Casimir inequalities for a spin-(1, ½, ½, ½) Heisenberg strip with four sites, one triangle and one pentagon per cell

Each cell n ∈ ℤ has spins aₙ, bₙ, cₙ and dₙ of lengths 1, ½, ½ and ½ (ħ = 1), and

H = Σₙ [aₙ·bₙ − aₙ·cₙ + bₙ·cₙ + bₙ·dₙ + cₙ·bₙ₊₁ + dₙ·aₙ₊₁].

Bound the ground-state energy per cell, e, in exact rationals by adding angular momenta.

Bounds and percentage ranges are rounded outwards (lower ends down, upper ends up), but a fraction's decimal after ≈ is rounded to the nearest. The gap and percentages come from the printed bounds.

Averaged over n, let x = ⟨aₙ·bₙ⟩, y = ⟨aₙ·cₙ⟩, z = ⟨bₙ·cₙ⟩, u = ⟨bₙ·dₙ⟩, v = ⟨cₙ·bₙ₊₁⟩ and w = ⟨dₙ·aₙ₊₁⟩, so that e = x − y + z + u + v + w. A block here is two groups of spins, with one coupling inside each and one between them. The pairs in a group of total length A add up to [A(A + 1) − Σs(s + 1)]/2, and groups of lengths A ≥ B have a scalar product in [−B(A + 1), AB]. A block's lowest level is a linear inequality on the means, and a linear program combines these.

Single bonds give x ≥ −1, y ≤ 1/2, z ≥ −3/4, u ≥ −3/4, v ≥ −3/4 and w ≥ −1, so e ≥ −1 − 1/2 − 3/4 − 3/4 − 3/4 − 1 = −19/4 = −4.75.

Blocks of three spins:
- b₁·(a₁ + c₁) ≥ −½×(3/2 + 1), so x + z ≥ −5/4 (the last optimum had −7/4).
- b₂·(c₁ + a₂) ≥ −½×(3/2 + 1), so x + v ≥ −5/4 (was −7/4).
- c₁·(b₁ + b₂) ≥ −½×(1 + 1), so z + v ≥ −1 (was −3/2).
- d₁·(b₁ + a₂) ≥ −½×(3/2 + 1), so u + w ≥ −5/4 (was −7/4).
Then e = (1/2)(x + z) + (1/2)(x + v) − y + (1/2)(z + v) + (u + w) ≥ −5/8 − 5/8 − 1/2 − 1/2 − 5/4 = −7/2 = −3.5. An optimal point is x = −3/4, y = 1/2, z = −1/2, u = −1/2, v = −1/2, w = −3/4.

Blocks of four spins:
- b₂·(c₁ + a₂ + c₂) ≥ −½×(2 + 1), so x + z + v ≥ −3/2 (was −7/4).
Then e = (x + z + v) − y + (u + w) ≥ −3/2 − 1/2 − 5/4 = −13/4 = −3.25. An optimal point is x = −1, y = 1/2, z = −1/4, u = −1/4, v = −1/4, w = −1. Such blocks of five or six gain nothing in x, y, z, u, v and w alone.

All two-group blocks of up to six among seven consecutive spins (ordered a₁, b₁, c₁, d₁, a₂, …), with 24 unknowns, give e ≥ −3.0341 from 19 inequalities, a separate certificate that is not printed.

From above, take products of blocks in which two groups at full length are coupled to their least total spin. The projection theorem gives the moments, and a bond between blocks has their product. Periods of 1 and 2 cells were searched.
- Single spins, repeated every cell: point a₁, c₁ up and b₁, d₁ down. Then x = −1/2, y = 1/2, z = −1/4, u = 1/4, v = −1/4 and w = −1/2, so e ≤ −7/4 = −1.75.
- Pairs, repeated every cell: couple a₂ with d₁ to total spin ½, pointing up, so that ⟨d₁·a₂⟩ = −1, ⟨aᶻ₂⟩ = 2/3 and ⟨dᶻ₁⟩ = −1/6; point c₁ up and b₁ down. Then x = −1/3, y = 1/3, z = −1/4, u = 1/12, v = −1/4 and w = −1, so e ≤ −25/12 ≈ −2.0833.
- Up to five spins, repeated every cell: couple a₂ + c₂ (spin 3/2) with d₁ + b₂ (spin 1) to total spin ½, pointing up, so that, for example, ⟨d₁·a₂⟩ = −5/6, ⟨d₁·c₂⟩ = −5/12, ⟨aᶻ₂⟩ = 5/9, ⟨cᶻ₂⟩ = 5/18 and ⟨dᶻ₁⟩ = −1/6. Then x = −5/6, y = 1/2, z = −5/12, u = 1/36, v = −5/108 and w = −5/6, so e ≤ −281/108 ≈ −2.6019.

Numerically, locally translation-invariant density matrices on 10 spins certify e ≥ −2.8007 (1 s for the best cluster tried), and a matrix-product state of bond dimension 32 certifies e ≤ −2.7929 (1 s). The gap between the rational bounds −3.0341 (from all two-group blocks) and −281/108 is 0.43225, about 15% of |e| ≈ 2.7929. By the numerical bounds, the rational lower bound's own error is 53 to 56% of that gap.

The matrix-product state has x = −0.755, y = 0.447, z = −0.381, u = −0.074, v = −0.209 and w = −0.926 (uncertified). Its excess over −13/4 is the sum of each inequality's slack times its multiplier:

inequality | slack | multiplier | product
x + z + v ≥ −3/2 | 0.155 | 1 | 0.155
y ≤ 1/2 | 0.053 | 1 | 0.053
u + w ≥ −5/4 | 0.250 | 1 | 0.250

These products, from the rounded means, add up to 0.458.